Squares of differential operators for a quartic dispersion

(a) On the line, with p = −i d/dx, let H = p⁴ − 4p² + 2x⁴ + x². Enclose E₀, the infimum of ⟨H⟩.
(b) As in (a), with H = p⁴ − 4p² + 2x⁴ + 2x².
(c) As in (a), with H = p⁴ − 4p² + 2x⁴ + 6x².

Bounds are rounded outwards (lower ones down, upper ones up). Gaps and percentages come from the rounded numbers as printed.

(a) H is real, so take ψ real. Products are reduced by parts: ∫fψψ′ = −½∫f′ψ², ∫fψ′ψ″ = −½∫f′ψ′² and ∫fψψ″ = ∫(½f″ψ² − fψ′²).

The squares
  ‖ψ″ + (33/16)ψ‖² = ⟨p⁴ − (33/8)p² + 1089/256⟩
  2‖x²ψ − (1/8)ψ‖² = ⟨2x⁴ − (1/2)x² + 1/32⟩
  (1/8)‖ψ′ + 3xψ‖² = ⟨(1/8)p² + (9/8)x² − 3/8⟩
  (3/8)‖xψ‖² = ⟨(3/8)x²⟩
add up to ⟨H + 1001/256⟩, so E₀ ≥ −1001/256 > −3.92.

Mixing xψ′ into the squares does better:
  ‖ψ″ + (7/5)x²ψ + (33/20)xψ′ + (8/5)ψ‖² = ⟨p⁴ − (31/400)px²p − (97/20)p² + (49/25)x⁴ − (49/20)x² + 68/25⟩
  (1/25)‖x²ψ + xψ′ + (1/4)ψ‖² = ⟨(1/25)px²p + (1/25)x⁴ − (1/10)x² − 3/400⟩
  (3/80)‖xψ′‖² = ⟨(3/80)px²p⟩
  (17/20)‖ψ′ + 2xψ‖² = ⟨(17/20)p² + (17/5)x² − 17/10⟩
  (3/20)‖xψ‖² = ⟨(3/20)x²⟩
These add up to ⟨H + 81/80⟩, so E₀ ≥ −81/80 > −1.02.

The state e^(−x²) has ⟨p⁴⟩ = 3, ⟨p²⟩ = 1, ⟨x⁴⟩ = 3/16 and ⟨x²⟩ = 1/4, so E₀ ≤ 3 − 4 + 3/8 + 1/4 = −3/8 < −0.37.

The state (1 − x²/3)e^(−x²/2) has ⟨p⁴⟩ = 91/36, ⟨p²⟩ = 55/54, ⟨x⁴⟩ = 11/36 and ⟨x²⟩ = 5/18, so E₀ ≤ 91/36 − 110/27 + 11/18 + 5/18 = −71/108 < −0.65.

So −1.02 ≤ E₀ ≤ −0.65, a gap of 11% of the height above the least value of H's Weyl symbol (3.22). Numerically (uncertified) E₀ ≈ −0.777. On the same scale the lower bounds −3.92 and −1.02 miss it by 98% and 7.5%, and the upper bounds −0.37 and −0.65 by 13% and 3.9%.

(b) The squares
  ‖ψ″ + (25/12)ψ‖² = ⟨p⁴ − (25/6)p² + 625/144⟩
  2‖x²ψ − (5/48)ψ‖² = ⟨2x⁴ − (5/12)x² + 25/1152⟩
  (1/6)‖ψ′ + (7/2)xψ‖² = ⟨(1/6)p² + (49/24)x² − 7/12⟩
  (3/8)‖xψ‖² = ⟨(3/8)x²⟩
add up to ⟨H + 1451/384⟩, so E₀ ≥ −1451/384 > −3.78.

Mixing xψ′ into the squares does better:
  ‖ψ″ + (7/5)x²ψ + (33/20)xψ′ + (33/20)ψ‖² = ⟨p⁴ − (31/400)px²p − (99/20)p² + (49/25)x⁴ − (231/100)x² + 14/5⟩
  (1/25)‖x²ψ + xψ′ − (1/4)ψ‖² = ⟨(1/25)px²p + (1/25)x⁴ − (7/50)x² + 1/80⟩
  (3/80)‖xψ′ + ψ‖² = ⟨(3/80)px²p⟩
  (19/20)‖ψ′ + (41/19)xψ‖² = ⟨(19/20)p² + (1681/380)x² − 41/20⟩
  (1/38)‖xψ‖² = ⟨(1/38)x²⟩
These add up to ⟨H + 61/80⟩, so E₀ ≥ −61/80 > −0.77.

The state e^(−x²) has ⟨p⁴⟩ = 3, ⟨p²⟩ = 1, ⟨x⁴⟩ = 3/16 and ⟨x²⟩ = 1/4, so E₀ ≤ 3 − 4 + 3/8 + 1/2 = −1/8 < −0.12.

The state (1 − x²/3)e^(−7x²/12) has ⟨p⁴⟩ = 2695/912, ⟨p²⟩ = 245/228, ⟨x⁴⟩ = 27/133 and ⟨x²⟩ = 33/133, so E₀ ≤ 2695/912 − 245/57 + 54/133 + 66/133 = −2815/6384 < −0.44.

So −0.77 ≤ E₀ ≤ −0.44, a gap of 9.5% of the height above the least value of H's Weyl symbol (3.49). Numerically (uncertified) E₀ ≈ −0.515. On the same scale the lower bounds −3.78 and −0.77 miss it by 94% and 7.3%, and the upper bounds −0.12 and −0.44 by 11% and 2.1%.

(c) The squares
  ‖ψ″ + (11/5)ψ‖² = ⟨p⁴ − (22/5)p² + 121/25⟩
  2‖x²ψ − (1/10)ψ‖² = ⟨2x⁴ − (2/5)x² + 1/50⟩
  (2/5)‖ψ′ + 4xψ‖² = ⟨(2/5)p² + (32/5)x² − 8/5⟩
add up to ⟨H + 163/50⟩, so E₀ ≥ −163/50 = −3.26.

Mixing xψ′ into the squares does better:
  ‖ψ″ + (7/5)x²ψ + (33/20)xψ′ + (37/20)ψ‖² = ⟨p⁴ − (31/400)px²p − (107/20)p² + (49/25)x⁴ − (7/4)x² + 317/100⟩
  (1/25)‖x²ψ + xψ′ + (1/4)ψ‖² = ⟨(1/25)px²p + (1/25)x⁴ − (1/10)x² − 3/400⟩
  (3/80)‖xψ′ − (1/3)ψ‖² = ⟨(3/80)px²p + 1/60⟩
  (27/20)‖ψ′ + (65/27)xψ‖² = ⟨(27/20)p² + (845/108)x² − 13/4⟩
  (7/270)‖xψ‖² = ⟨(7/270)x²⟩
These add up to ⟨H − 17/240⟩, so E₀ ≥ 17/240 > 0.07.

The state e^(−x²) has ⟨p⁴⟩ = 3, ⟨p²⟩ = 1, ⟨x⁴⟩ = 3/16 and ⟨x²⟩ = 1/4, so E₀ ≤ 3 − 4 + 3/8 + 3/2 = 7/8 < 0.88.

The state (1 − x²/3)e^(−2x²/3) has ⟨p⁴⟩ = 524/153, ⟨p²⟩ = 58/51, ⟨x⁴⟩ = 171/1088 and ⟨x²⟩ = 31/136, so E₀ ≤ 524/153 − 232/51 + 171/544 + 93/68 = 2731/4896 < 0.56.

So 0.07 ≤ E₀ ≤ 0.56, a gap of 11% of the height above the least value of H's Weyl symbol (4.47). Numerically (uncertified) E₀ ≈ 0.469. On the same scale the lower bounds −3.26 and 0.07 miss it by 83% and 8.9%, and the upper bounds 0.88 and 0.56 by 9.2% and 2.0%.